Partition function of an Ising spin glass on the truncated tetrahedron

Spins σ = ±1 on sites a to l have H = −ΣJσσ′ over 18 bonds.
J = 1: ab, bg, el, fh, gh, kl
J = −1: ac, aj, cd, ef, jk
J = 2: bc, fg, hi
J = −2: de, dl, ij, ik
Bound ln Z at kT = 3.

Bounds are rounded outwards (lower ones down, upper ones up), and the gaps between them come from the printed numbers.

As a trial state, keep only the tree aj, bc, cd, de, dl, fg, fh, hi, ij, ik, kl. Correlations multiply along it, with t₁ = tanh(1/3) = 0.3215 and t₂ = tanh(2/3) = 0.5828, so the other bonds' J⟨σσ⟩ are: ab via jikldc, −t₁³t₂⁴; ac via jikld, t₁³t₂³; bg via cdlkihf, −t₁³t₂⁵; ef via dlkih, t₁²t₂⁴; el via d, t₂²; gh via f, t₁t₂; jk via i, −t₂². Gibbs–Bogoliubov adds (t₁t₂ + t₁³t₂³ + t₁²t₂⁴ − t₁³t₂⁴ − t₁³t₂⁵)/T to 12 ln 2 + 4 ln cosh(1/3) + 7 ln cosh(2/3), so ln Z ≥ 10.054. Retuning the tree's correlations gives 10.132, with fh moving most, to 0.52.

If a random tree contains each bond with probability ρ, then H is the mean of tree models with couplings J/ρ, and convexity bounds ln Z from above. With the two trees
ac, bc, bg, de, el, fh, gh, hi, ik, jk, kl
ab, aj, bc, cd, de, dl, ef, fg, hi, ij, ik
equally likely, ln Z ≤ 12 ln 2 + (19/2) ln cosh(2/3) + (3/2) ln cosh(4/3) ≤ 11.350. Weighting all spanning trees by Π|J| makes ρ = |J| times the effective resistance: it runs from about 0.43 on el to about 0.80 on hi. The unrounded values give 11.332.

Any n sites can hold Σρ ≤ n − 1, and within that limit the best ρ evens out |J|/ρ. Taking the densest part each time, and then contracting it, gives ij, ik, jk, with Σ|J| = 5 for two tree bonds; then de, dl, el, with Σ|J| = 5 for two tree bonds; then the rest, with Σ|J| = 15 for seven tree bonds. So ln Z ≤ 12 ln 2 + 4 ln cosh(5/6) + 7 ln cosh(5/7) ≤ 11.223, whatever the signs.

Splitting Z by the relative signs of some spins merges them into one, which feels the sum of their fields. Each line bounds one branch's ln Z with its own best ρ, after any constant ΣJσσ′/T among the merged spins.
j = k: field −a − 4i + l; −1/3 + 11 ln 2 + ln cosh(4/3) + 2 ln cosh(5/6) + 7 ln cosh(5/7) ≤ 10.277
j = −k: field −a − l; 1/3 + 11 ln 2 + 2 ln cosh(5/6) + 5 ln cosh(2/3) + 3 ln cosh(5/9) ≤ 10.063
j = k = d: field −a − c − 2e − 4i − l; −1/3 + 10 ln 2 + ln cosh(4/3) + 7 ln cosh(16/21) + ln cosh(2/3) ≤ 9.375
j = k = −d: field −a + c + 2e − 4i + 3l; −1/3 + 10 ln 2 + ln cosh(4/3) + 2 ln cosh(1) + 6 ln cosh(7/9) ≤ 9.830
j = −k = d: field −a − c − 2e − 3l; 1/3 + 10 ln 2 + 2 ln cosh(1) + 7 ln cosh(2/3) ≤ 9.585
j = −k = −d: field −a + c + 2e + l; 1/3 + 10 ln 2 + 9 ln cosh(2/3) ≤ 9.133
j = k = d = a: field b − 2c − 2e − 4i − l; −2/3 + 9 ln 2 + ln cosh(4/3) + 6 ln cosh(5/6) + ln cosh(2/3) ≤ 8.3657
j = k = d = −a: field −b − 2e − 4i − l; 9 ln 2 + ln cosh(4/3) + 4 ln cosh(3/4) + 3 ln cosh(2/3) ≤ 8.6012
j = k = −d = a: field b + 2e − 4i + 3l; −2/3 + 9 ln 2 + ln cosh(4/3) + 2 ln cosh(1) + 3 ln cosh(7/9) + 2 ln cosh(2/3) ≤ 8.3900
j = k = −d = −a: field −b + 2c + 2e − 4i + 3l; 9 ln 2 + ln cosh(4/3) + 2 ln cosh(1) + 5 ln cosh(13/15) ≤ 9.4944
j = −k = d = a: field b − 2c − 2e − 3l; 9 ln 2 + 2 ln cosh(1) + 2 ln cosh(5/6) + 4 ln cosh(2/3) ≤ 8.5623
j = −k = d = −a: field −b − 2e − 3l; 2/3 + 9 ln 2 + 2 ln cosh(1) + 4 ln cosh(2/3) + 2 ln cosh(1/2) ≤ 8.8428
j = −k = −d = a: field b + 2e + l; 9 ln 2 + 6 ln cosh(2/3) + 2 ln cosh(1/2) ≤ 7.7235
j = −k = −d = −a: field −b + 2c + 2e + l; 2/3 + 9 ln 2 + 2 ln cosh(5/6) + 6 ln cosh(2/3) ≤ 8.7763
The table sums Z over these branches and those of further splits, giving each its own retuned tree for the lower bound. The spins are picked greedily for the upper bound, in an untimed search. Gaps are relative to ln Z − 12 ln 2, which by enumeration is 2.038.
spins merged | ln Z ≥ | ln Z ≤ | gap | time
jk | 10.184 | 10.869 | 34% | 0.1 s
jkd | 10.203 | 10.900 | 34% | 0.2 s
jkda | 10.225 | 10.786 | 28% | 0.3 s
jkdac | 10.252 | 10.624 | 18% | 0.5 s
jkdacl | 10.268 | 10.580 | 15% | 1 s
jkdacle | 10.276 | 10.586 | 15% | 2 s
jkdacleh | 10.316 | 10.513 | 9.7% | 3 s

Of four rings of 3 bonds, abc and ijk are frustrated. Enumeration gives the levels −19 (×6), −17 (×12), −15 (×24), −13 (×62), … and ln Z = 10.356. Bethe's choice ρ = 1 gives 10.370. At other temperatures, without branching, ln Z is bounded as follows.
T | tree ≥ | exact | reweighted ≤
12 | 8.43 | 8.45 | 8.52
6 | 8.77 | 8.85 | 9.10
3/2 | 14.86 | 15.23 | 17.90
3/4 | 26.86 | 27.28 | 34.06